Raising a lower bound with many small moment matrices: one C–S π bond and two lone pairs of thioketene

Thioketene (C₂H₂S, SMILES C=C=S, with its heavy atoms numbered from the left). It lies in the yz plane. Bond lengths in Å: C2–S 1.56. We keep 6 electrons in 4 localized RHF/6-31G orbitals, and freeze the other 24. Filled in the mean field: 1 = s(S), 2 = πy(C2–S), 3 = px(S). Empty: 4 = πy*(C2–S).

Let a_p and b_p remove an up and a down electron from orbital p, and E_pq = a_p†a_q + b_p†b_q. Then H = Σ h_pq E_pq + ½ Σ (pq|rs) (E_pq E_rs − δ_qr E_ps) is defined by these rounded integrals, with h_pq = h_qp and (pq|rs) = (qp|rs) = (rs|pq). Any others are set to zero. That can drop small repulsion integrals, apart from their mean field, which we add to h. With that and the rounding, this H is only a model of the active space. Energies are in millihartree.
h11 = −2825, h22 = −2300, h33 = −2373, h44 = −1795, h24 = 279
(11|11) = 561, (11|22) = 394, (11|33) = 445, (11|44) = 329, (22|22) = 409, (22|33) = 372, (22|44) = 396, (33|33) = 442, (33|44) = 331, (44|44) = 482
(12|12) = 58, (13|13) = 83, (14|14) = 38, (23|23) = 18, (24|24) = 111, (34|34) = 9
(11|24) = −104, (22|24) = −16, (33|24) = −55, (44|24) = 77
(12|14) = −45, (23|34) = −10

E₀ is the lowest energy of this finite-basis H for 6 electrons with total spin 0. ⟨H⟩ is linear in the moments γ_pq = ⟨E_pq⟩ and Γ(pq|rs) = ⟨E_pq E_rs⟩ − δ_qr γ_ps, the spin-free one- and two-electron reduced density matrices (RDMs). As H is real, we can take the state to be real, with γ_pq = γ_qp and Γ(pq|rs) = Γ(rs|pq) = Γ(qp|sr). Minimizing ⟨H⟩ over all values of the moments that meet a chosen set of necessary conditions is a semidefinite program, and gives a lower bound (the variational 2-RDM method, or bootstrap).

Our operators are the excitations E_pq, the triplet excitations M_pq = √6 b_p†a_q, the singlet pairs S_pq = b_q a_p + b_p a_q, the triplet pairs T_pq = √6 a_q a_p, the hole pairs S† and T†, and c_p = √2 a_p and c†. The square roots only clear fractions. Averaging a state over all directions of its spin leaves γ and Γ unchanged, so we always do so, for trial states too. Then γ and Γ determine the averages of our operators' products. Normal ordering gives
⟨E_pq†E_rs⟩ = δ_pr γ_qs + Γ(qp|rs)
⟨M_pq†M_rs⟩ = 3δ_pr γ_qs − Γ(qp|rs) − 2Γ(qs|rp)
⟨S_pq†S_rs⟩ = Γ(pr|qs) + Γ(ps|qr)
⟨T_pq†T_rs⟩ = Γ(pr|qs) − Γ(ps|qr)
For holes, add 2δ_pq w_rs + 2δ_rs w_pq − δ_ps w_rq − δ_rq w_ps to each Γ(pq|rs), where w = δ − γ.

The N-representability conditions that we impose are:
- Sum rules, two for the number of electrons and one for the total spin: R = Σ γ_pp − 6, R_pq = Σ_r Γ(pq|rr) − 5γ_pq and V_pq = Σ_r Γ(pr|rq) + γ_pq are zero.
- Box bounds: 0 ≤ γ_pp ≤ 2, 0 ≤ Γ(pp|qq) ≤ 4, and any other γ is within ±1 and Γ within ±2.
- ⟨A†A⟩ ≥ 0 for each single operator A above.
- The square O†O has ⟨O†O⟩ ≥ 0 for every real combination O of the operators in a chosen basis, so that their moment matrix ⟨A†B⟩ is positive semidefinite. It has a block for each type of operator, and the constant 1 counts as type E. Complete blocks give the P (S, T), Q (S†, T†) and G (E, M) conditions. With only two holes, Q alone would already be exact.

This H is small enough to diagonalize, so we do that first. To make a trial state, we take the main kets of the exact lowest state, and optimize and round their amplitudes. This trial state, which we don't normalize, gives an upper bound. In its kets, pq creates the singlet pair a_p†b_q† + a_q†b_p†, and pp creates a_p†b_p†.
ψ = 200|11 22 33⟩ − 32|11 33 44⟩ + 7|11 24 33⟩ − 4|22 33 44⟩ − |11 22 44⟩
Its energy is U ≈ −9076.374, and its correlation energy, counted from its first ket, is 18.4. The orbitals hold 2.00, 1.95, 2.00 and 0.05 electrons. By the gap we mean U minus the lower bound, and by a gain or loss a rise or fall of the lower bound. We also solve with complete blocks beforehand, and use that bound and E₀ to judge our progress and decide when to stop.

We start with an empty basis. The bound is then −11012.

Small matrices are cheaper than large ones, so instead of enlarging that basis we now choose small sets of operators of one type, and require each set's own moment matrix to be positive semidefinite. Sets may overlap. A step can start a new set, extend one, or merge two, and its cost is the number of new entries below the diagonal. At each step we look for moves that would rule out the current minimizer, and shortlist them by cheap estimates that use ψ. We try each candidate by solving again, and keep the one that gains most for its cost. Those that we show or work through are picked afterwards: the best of each sort of move, and a random sample of the others. Choices are made before rounding, and ties or very near ties are broken arbitrarily. Gains, losses and computed bounds follow from the rounded gaps, so a very small gain or loss shows as zero. Moments, matrix entries, weights and other diagnostics are each rounded from unrounded values, so they can disagree in the last digits, or show as zero when small. Numbers are computed in floating point unless they are called proved. Proved bounds are rounded outwards, and the windows between them come from the printed numbers, as do percentages. By the minimizer we mean the optimal moments, taken near their analytic centre if they aren't unique.

The dual solution is a certificate: it writes ⟨H⟩ as the bound plus nonnegative terms, such as weighted squares. A term's slack is its value in ψ, so the slacks add up to the gap and show where the bound, or ψ, falls short. In a tight certificate, an operator's square can therefore have a large weight only if the operator nearly annihilates ψ. A certificate's split into squares isn't unique, so squares that we quote in different places can come from different splits.

Step 1. The gap is 1936. We try 22 candidates, and show 6.
Terms with most slack, taking at most one from each block: 212(2 + Γ(24|44)) has 422; 135(2 − Γ(12|41)) has 277.
candidate | a violated O | ⟨O†O⟩ | in ψ | cost | gain
start {E12, E14} | E12 − E14 | −4.0 | <0.01 | 1 | 297
start {E42, E44} | E44 + 0.6 E42 | −1.7 | 0.86 | 1 | 343
start {M11, M24} | M11 + M24 | −12 | 0.1 | 1 | 469
start {M11, M24, M44} | M24 + 0.7 M11 − 0.7 M44 | −17 | 0.1 | 3 | 841
start {M24, M44} | M24 − M44 | −12 | 0.1 | 1 | 557
start {S11†, S24†} | S11† − S24† | −8.0 | <0.01 | 1 | 180
We start {M24, M44}.

Step 2. The gap is 1379. We try 21 candidates, and show 7.
Terms with most slack: 104(2 + Γ(22|24)) has 214; 111(2 + Γ(24|24)) has 187; 90(2 − Γ(12|14)) has 180.
The off-diagonal moments that lower the minimizer's energy most, relative to ψ, are Γ(11|24) = 2 (0.11 in ψ; coefficient −208 in ⟨H⟩, counting every term with this moment), γ24 = −0.40 (0.06 in ψ; coefficient 558 in ⟨H⟩), Γ(24|24) = −2 (−0.31 in ψ; coefficient 111 in ⟨H⟩) and Γ(12|41) = 2 (−0.06 in ψ; coefficient −90 in ⟨H⟩).
The minimizer has Γ(12|14) = 2 (0.00 in ψ; coefficient −90 in ⟨H⟩), γ11 = 2, γ44 = 0, Γ(12|21) = −2 and Γ(14|41) = 0. For O = E14 − E21,
⟨O†O⟩ = [γ44 + Γ(14|41)] + [γ11 + Γ(12|21)] − 2Γ(12|14) = 0.00 + 0.00 − 4.00 = −4.00, against 0.05 in ψ.
candidate | a violated O | ⟨O†O⟩ | in ψ | cost | gain
add M11 to {M24, M44} | M11 + M24 | −12 | 0.1 | 2 | 284
start {E14, E21} | E14 − E21 | −4.0 | 0.05 | 1 | 180
start {M12, M21} | M12 − M21 | −12 | 0.2 | 1 | 116
start {M13, M31} | M13 − M31 | −12 | <0.1 | 1 | 166
start {M24, M42} | M24 − 0.6 M42 | −5.0 | 1.1 | 1 | 201
start {S11†, S24†} | S11† − S24† | −8.0 | <0.01 | 1 | 180
start {S12†, S14†} | S12† − S14† | −8.8 | 0 | 1 | 347
We start {S12†, S14†}.

Step 3. The gap is 1032. We try 22 candidates, and show 3.
Slack in each block or other part of the certificate, leaving out any that rounds to zero: box bounds 1018, single operators 9, M 5.
Off the diagonal, the energy is lowered most by Γ(24|33) = 2 (0.11 in ψ; coefficient −110 in ⟨H⟩), Γ(24|24) = −2 (−0.31 in ψ; coefficient 111 in ⟨H⟩) and Γ(12|14) = 2 (0.00 in ψ; coefficient −90 in ⟨H⟩).
candidate | a violated O | ⟨O†O⟩ | in ψ | cost | gain
start {E24, E42} | E24 + 0.6 E42 | −1.7 | 0.38 | 1 | 189
start {S22, S44} | S44 + 0.6 S22 | −3.4 | 0.76 | 1 | 204
start {S22†, S44†} | S22† + 0.6 S44† | −3.4 | 0.75 | 1 | 204
We start {S22†, S44†}.

Step 4. The gap is 828. We try 22 candidates, and show 4.
candidate | a violated O | ⟨O†O⟩ | in ψ | cost | gain
start {M12, M21} | M12 − M21 | −12 | 0.2 | 1 | 116
start {M23, M43} | M23 + 0.6 M43 | −5.0 | 2.1 | 1 | 79
start {M24, M33} | M24 + M33 | −12 | 0.1 | 1 | 185
start {S23, S34} | S34 − 0.8 S23 | −5.1 | 1.2 | 1 | 117
We start {M24, M33}.

Step 5. The gap is 643. We try 21 candidates, and show 4.
Off the diagonal, the energy is lowered most by Γ(24|33) = 2 (0.11 in ψ; coefficient −110 in ⟨H⟩), Γ(12|14) = 2 (0.00 in ψ; coefficient −90 in ⟨H⟩) and Γ(12|41) = 1.85 (−0.06 in ψ; coefficient −90 in ⟨H⟩).
candidate | a violated O | ⟨O†O⟩ | in ψ | cost | gain
add S11† to {S22†, S44†} | S11† + S22† | −7.9 | 0.13 | 2 | 192
start {E12, E21} | E12 + E21 | −3.9 | 0.07 | 1 | 116
start {M12, M21} | M12 − M21 | −12 | 0.2 | 1 | 116
start {S11†, S24†} | S11† − S24† | −8.0 | <0.01 | 1 | 180
We start {S11†, S24†}.

Step 6. The gap is 463. We try 22 candidates, and show 6.
Slack by part: box bounds 459, single operators 1, M 2, S† 1.
Terms with most slack: 83(2 + Γ(13|13)) has 166; 58(2 + Γ(12|12)) has 116; 38(2 + Γ(14|14)) has 75.
The minimizer has Γ(13|13) = −2 (0.00 in ψ; coefficient 83 in ⟨H⟩), γ11 = 2, γ33 = 1.98 and Γ(13|31) = −1.98. For O = E13 + E31,
⟨O†O⟩ = [γ33 + Γ(13|31)] + [γ11 + Γ(13|31)] + 2Γ(13|13) = 0.00 + 0.02 − 4.00 = −3.98, against less than 0.01 in ψ.
candidate | a violated O | ⟨O†O⟩ | in ψ | cost | gain
merge {S22†, S44†} and {S11†, S24†} | S11† + S22† + 0.3 S24† | −8.5 | 0.14 | 4 | 200
add S33† to {S11†, S24†} | S11† + S33† | −8.0 | <0.01 | 2 | 206
start {E13, E31} | E13 + E31 | −4.0 | <0.01 | 1 | 166
start {S11†, S33†} | S11† + S33† | −8.0 | <0.01 | 1 | 166
start {S11†, S33†, S44†} | S11† + S33† + 0.7 S44† | −17 | 1.8 | 3 | 259
start {S22†, S33†} | S22† + S33† | −7.9 | 0.11 | 1 | 36
We start {S11†, S33†}.

Step 7. The gap is 296.6. We try 19 candidates, and show 8.
The minimizer has Γ(14|14) = −2 (−0.04 in ψ; coefficient 38 in ⟨H⟩), Γ(11|11) = 2 and Γ(44|44) = 0.07. For O = S44 + 0.6 S11,
⟨O†O⟩ = 2Γ(44|44) + 0.72Γ(11|11) + 2.4Γ(14|14) = 0.14 + 1.44 − 4.80 = −3.22, against 1.4 in ψ.
candidate | a violated O | ⟨O†O⟩ | in ψ | cost | gain
merge {S22†, S44†} and {S11†, S24†} | S11† + S22† + 0.3 S24† | −8.5 | 0.14 | 4 | 199.5
merge {S22†, S44†} and {S11†, S33†} | S22† + 0.7 S11† + 0.7 S33† | −11 | 0.1 | 4 | 245.6
merge {S11†, S24†} and {S11†, S33†} | S24† − S33† | −8.0 | <0.01 | 1 | 40.0
add S11† to {S22†, S44†} | S11† + S22† | −7.9 | 0.13 | 2 | 191.6
add S22† to {S11†, S24†} | S11† + S22† | −7.9 | 0.13 | 2 | 123.9
start {S11, S44} | S44 + 0.6 S11 | −3.2 | 1.4 | 1 | 59.9
start {S11†, S22†} | S11† + S22† | −7.9 | 0.13 | 1 | 115.9
start {S22†, S33†} | S22† + S33† | −7.9 | 0.11 | 1 | 36.0
We start {S11†, S22†}.

Step 8. The gap is 180.7. We try 20 candidates, and show 8.
Slack by part: box bounds 177, M 2, S† 2.
Terms with most slack: 38(2 + Γ(14|14)) has 75; 20(2 − Γ(23|43)) has 40; 18(2 + Γ(23|23)) has 36.
candidate | a violated O | ⟨O†O⟩ | in ψ | cost | gain
merge {S22†, S44†} and {S11†, S22†} | S11† + 0.6 S44† | −3.4 | 1.3 | 1 | 75.7
merge {S22†, S44†} and {S11†, S33†} | S11† + S33† + S44† | −12 | 3.7 | 4 | 129.7
merge {S11†, S24†} and {S11†, S33†} | S24† − S33† | −8.0 | <0.01 | 1 | 40.0
merge {S11†, S33†} and {S11†, S22†} | S22† + S33† | −7.9 | 0.11 | 1 | 36.0
add S44† to {S11†, S33†} | S33† + 0.6 S44† | −3.4 | 1.4 | 2 | 92.6
start {E23, E32} | E23 + E32 | −3.9 | 0.06 | 1 | 35.4
start {E32, E43} | E32 − 0.6 E43 | −1.7 | 0.70 | 1 | 35.3
start {S11†, S44†} | S11† + 0.6 S44† | −3.4 | 1.3 | 1 | 74.7
We merge {S22†, S44†} and {S11†, S22†}.

Step 9. The gap is 105.0. We try 21 candidates, and show 7.
Terms with most slack: 20(2 − Γ(23|43)) has 40; 18(2 + Γ(23|23)) has 36; 9.0(2 + Γ(34|34)) has 18.
The minimizer has Γ(23|43) = 2 (0.00 in ψ; coefficient −20 in ⟨H⟩), γ22 = 1.93, γ33 = 1.98, Γ(23|32) = −1.92 and Γ(34|43) = −0.05. For O = E32 − 0.6 E43,
⟨O†O⟩ = [γ22 + Γ(23|32)] + 0.36[γ33 + Γ(34|43)] − 1.2Γ(23|43) = 0.01 + 0.69 − 2.40 = −1.70, against 0.70 in ψ.
candidate | a violated O | ⟨O†O⟩ | in ψ | cost | gain
merge {S11†, S24†} and {S11†, S33†} | S24† − S33† | −8.0 | <0.01 | 1 | 40.0
add S33† to {S11†, S24†} | S24† − S33† | −8.0 | <0.01 | 2 | 40.0
start {E23, E34} | E23 − E34 | −3.9 | 0.05 | 1 | 38.9
start {E32, E43} | E32 − 0.6 E43 | −1.7 | 0.70 | 1 | 35.3
start {S24, S33} | S24 − 0.6 S33 | −3.4 | 1.4 | 1 | 36.8
start {S24†, S33†} | S24† − S33† | −8.0 | <0.01 | 1 | 40.0
start {S24†, S33†, S44†} | S33† − 0.8 S24† + 0.5 S44† | −10 | 1.1 | 3 | 58.5
We merge {S11†, S24†} and {S11†, S33†}.

Step 10. The gap is 65.0. We try 18 candidates, and show 6.
Terms with most slack: 18(2 + Γ(23|23)) has 36; 9.0(2 + Γ(34|34)) has 18.
candidate | a violated O | ⟨O†O⟩ | in ψ | cost | gain
merge {S11†, S22†, S44†} and {S11†, S24†, S33†} | S22† + S33† + 0.3 S24† | −8.5 | 0.12 | 4 | 61.9
add S33† to {S11†, S22†, S44†} | S22† + S33† | −7.9 | 0.11 | 3 | 53.9
start {S22, S33, S44} | S44 + 0.8 S33 + 0.5 S22 | −6.7 | 3.0 | 3 | 21.8
start {S33, S44} | S44 + 0.6 S33 | −3.3 | 1.5 | 1 | 14.6
start {S22†, S33†} | S22† + S33† | −7.9 | 0.11 | 1 | 35.9
start {T23†, T34†} | T23† + T34† | −6.8 | 0 | 1 | 7.9
We start {S22†, S33†}.

Step 11. The gap is 29.05. We try 19 candidates, and show 7.
candidate | a violated O | ⟨O†O⟩ | in ψ | cost | gain
merge {S11†, S22†, S44†} and {S22†, S33†} | S33† + 0.6 S44† | −3.4 | 1.4 | 2 | 18.00
add S44† to {S11†, S24†, S33†} | S33† + 0.6 S44† | −3.4 | 1.4 | 3 | 18.63
add S44† to {S22†, S33†} | S33† + 0.6 S44† | −3.4 | 1.4 | 2 | 17.96
start {M32, M34} | M32 + M34 | −7.0 | <0.01 | 1 | 8.16
start {M34, M43} | M34 − 0.6 M43 | −5.2 | 2.1 | 1 | 17.79
start {S33†, S44†} | S33† + 0.6 S44† | −3.4 | 1.4 | 1 | 17.79
start {T12†, T14†} | T12† + T14† | −6.8 | 0 | 1 | 7.93
We start {M34, M43}.

Step 12. The gap is 11.26. We try 20 candidates, and show 6.
Slack by part: box bounds 8.0, M 2.2, S† 1.1.
Terms with most slack: 2.0(2 + Γ(11|24)) has 4.2; 2.0(2 − Γ(24|33)) has 3.8.
candidate | a violated O | ⟨O†O⟩ | in ψ | cost | gain
add M11 to {M24, M44} | M11 + 0.9 M24 | −2.9 | 0.12 | 2 | 7.93
add M32 to {M34, M43} | M32 + M34 | −6.9 | <0.01 | 2 | 8.17
start {E11, E24, E33} | E24 + 0.7 E11 − 0.7 E33 | −5.5 | 0.06 | 3 | 7.92
start {S23†, S34†} | S23† − S34† | −2.4 | 0 | 1 | 8.40
start {T12, T14} | T14 + 0.5 T12 | −2.1 | 1.8 | 1 | 3.04
start {T23†, T34†} | T23† + T34† | −6.8 | 0 | 1 | 7.93
We start {S23†, S34†}.

Step 13. The gap is 2.859. We try 18 candidates, and show 7.
Slack by part: M 1.92, S† 0.94.
candidate | a violated O | ⟨O†O⟩ | in ψ | cost | gain
merge {S11†, S24†, S33†} and {S22†, S33†} | S24† − 0.4 S22† | −0.031 | 0.0033 | 2 | 2.272
add M11 to {M24, M33} | M11 − 0.4 M24 | −0.047 | 0.024 | 2 | 1.826
add M22 to {M24, M33} | M22 + 0.4 M24 | −0.047 | 0.0049 | 2 | 2.674
start {M11, M24, M42} | M11 − M24 + 0.2 M42 | −0.15 | 0.009 | 3 | 2.060
start {S24, S44} | S24 + 0.5 S44 | −0.015 | 0.0091 | 1 | 1.086
start {S22†, S24†} | S24† − 0.4 S22† | −0.031 | 0.0033 | 1 | 2.272
start {T23†, T34†} | T23† − T34† | −0.39 | 0 | 1 | 2.062
We start {S22†, S24†}.

Step 14. The gap is 0.587. We try 19 candidates, and show 8.
Terms with most slack: the square of M33 + 0.19 M24 with weight 74 has 0.40; the square of M34 + … with weight 80 has 0.09.
The minimizer has Γ(11|24) = 0.03 (0.11 in ψ; coefficient −208 in ⟨H⟩). For A = M11 and B = M24,
⟨A†A⟩ = 3γ11 − 3Γ(11|11) = 0
⟨A†B⟩ = −Γ(11|24) − 2Γ(12|41) = 0.027, ⟨B†B⟩ = 3γ44 − 2Γ(22|44) − Γ(24|42) = 0.15
So O = A − 0.2B has ⟨O†O⟩ = −0.0048, against 0.0060 in ψ.
candidate | a violated O | ⟨O†O⟩ | in ψ | cost | gain
merge {S11†, S22†, S44†} and {S22†, S33†} | S22† + S33† + 0.2 S44† | −0.041 | 0.0048 | 2 | 0.217
add M11 to {M24, M44} | M11 − 0.2 M24 | −0.0048 | 0.0060 | 2 | 0.402
add M42 to {M24, M44} | M24 − 0.8 M44 − 0.16 M42 | −0.040 | 0.0046 | 2 | 0.000
add S33† to {S11†, S22†, S44†} | S22† + S33† + 0.2 S44† | −0.041 | 0.0048 | 3 | 0.217
start {E12, E14} | E12 + E14 | −0.053 | 0.0016 | 1 | 0.378
start {E32, E34} | E32 − E34 | −0.049 | 0.0001 | 1 | 0.385
start {M12, M14} | M12 + M14 | −0.050 | 0.0047 | 1 | 0.326
start {T12†, T14†} | T12† − T14† | −0.11 | 0 | 1 | 0.402
We start {T12†, T14†}.

We stop here, because the gap meets our target of 0.258. We did try 14 more candidates, which would have gained up to 0.179, but we leave them out. We end with 10 sets and 14 entries, for which the bound is −9076.559 and the gap is 0.185:
set | loss if removed
M24, M44 | 0.000
M24, M33 | 0.000
M34, M43 | 17.80
S12†, S14† | 37.1
S11†, S22†, S44† | 396
S11†, S24†, S33† | 386
S22†, S33† | 35.9
S23†, S34† | 3.14
S22†, S24† | 0.612
T12†, T14† | 0.402
Merging all the sets of each type would take 47 entries and leave a gap of 0.006.

Completing every block, which gives all of P, Q and G, would leave a gap of 0.006. Adding the T1 and T2 conditions as well, ⟨O†O + OO†⟩ ≥ 0 for every cubic O, would leave 0.006.

For a proof in whole numbers, we take the conditions that we chose, and leave out operators or split blocks wherever that loses little. We then search for whole numbers near their sum-of-squares certificate for 100⟨H⟩, by lattice reduction and simulated annealing, having found nothing good enough for 40⟨H⟩. Each Gram matrix Z below is given by its lower triangle. It is positive semidefinite, since in Gaussian elimination every pivot is positive, and so Σ Z_AB ⟨A†B⟩ ≥ 0.

M34: 7525
M43: −150 3
Pivots: 7525, 0.010

S12†: 56515
S14†: −11300 32512
Pivots: 56515, 30253

S11†: 34710
S22†: 1450 17301
S44†: 950 2775 460
Pivots: 34710, 17240, 0.02

S11†: 5067
S33†: 2075 1523
S24†: −2250 −500 1288
Pivots: 5067, 673, 25

S33†: 5850
S22†: 450 35
Pivots: 5850, 0.38

S23†: 23986
S34†: −7100 13025
Pivots: 23986, 10923

S24†: 20635
S22†: −4650 1052
Pivots: 20635, 4.1

T12†: 156107
T14†: −700 151693
Pivots: 156107, 151690

Single squares, with |O|² = O†O: 48500|S13†|² + 151818|T13†|²
Sum rules: 417906 R − 171102 R11 − 2120 R22 + 3200 R24 + 15334 R33 + 19797 R44 + 119598 V11 − 14206 V22 + 12200 V24 − 7980 V33 + 3383 V44
Subtract the averages of all these from 100⟨H⟩. For example, these coefficients of 100⟨H⟩ split as follows:
γ24: 55800 = 55400 (S†) + 4200 (T†) − 3800 (sum rules)
Γ(11|24): −20800 = −22600 (S†) − 1400 (T†) + 3200 (sum rules)
Γ(12|21): 5800 = 56515 (S†) − 156107 (T†) + 105392 (sum rules)
Γ(13|31): 8300 = −103318 (single squares) + 111618 (sum rules)
Γ(23|32): 1800 = 23986 (S†) − 22186 (sum rules)
Γ(24|24): 11100 = 11100 (S†)
The remainder is −907186 − 25γ11 − 3γ22 − 108γ33 − 50Γ(11|33), which by the box bounds is at least −907658.
So E₀ ≥ −907658/100. The computed bound was −9076.559, so this shorter proof gives up 0.021.

With the trial state, we have proved −9076.580 ≤ E₀ ≤ −9076.373, a window of 0.207, or 1.1% of ψ's correlation energy. Our earlier diagonalization gave E₀ ≈ −9076.380, so the lower bound is off by 0.200 and the upper by 0.007.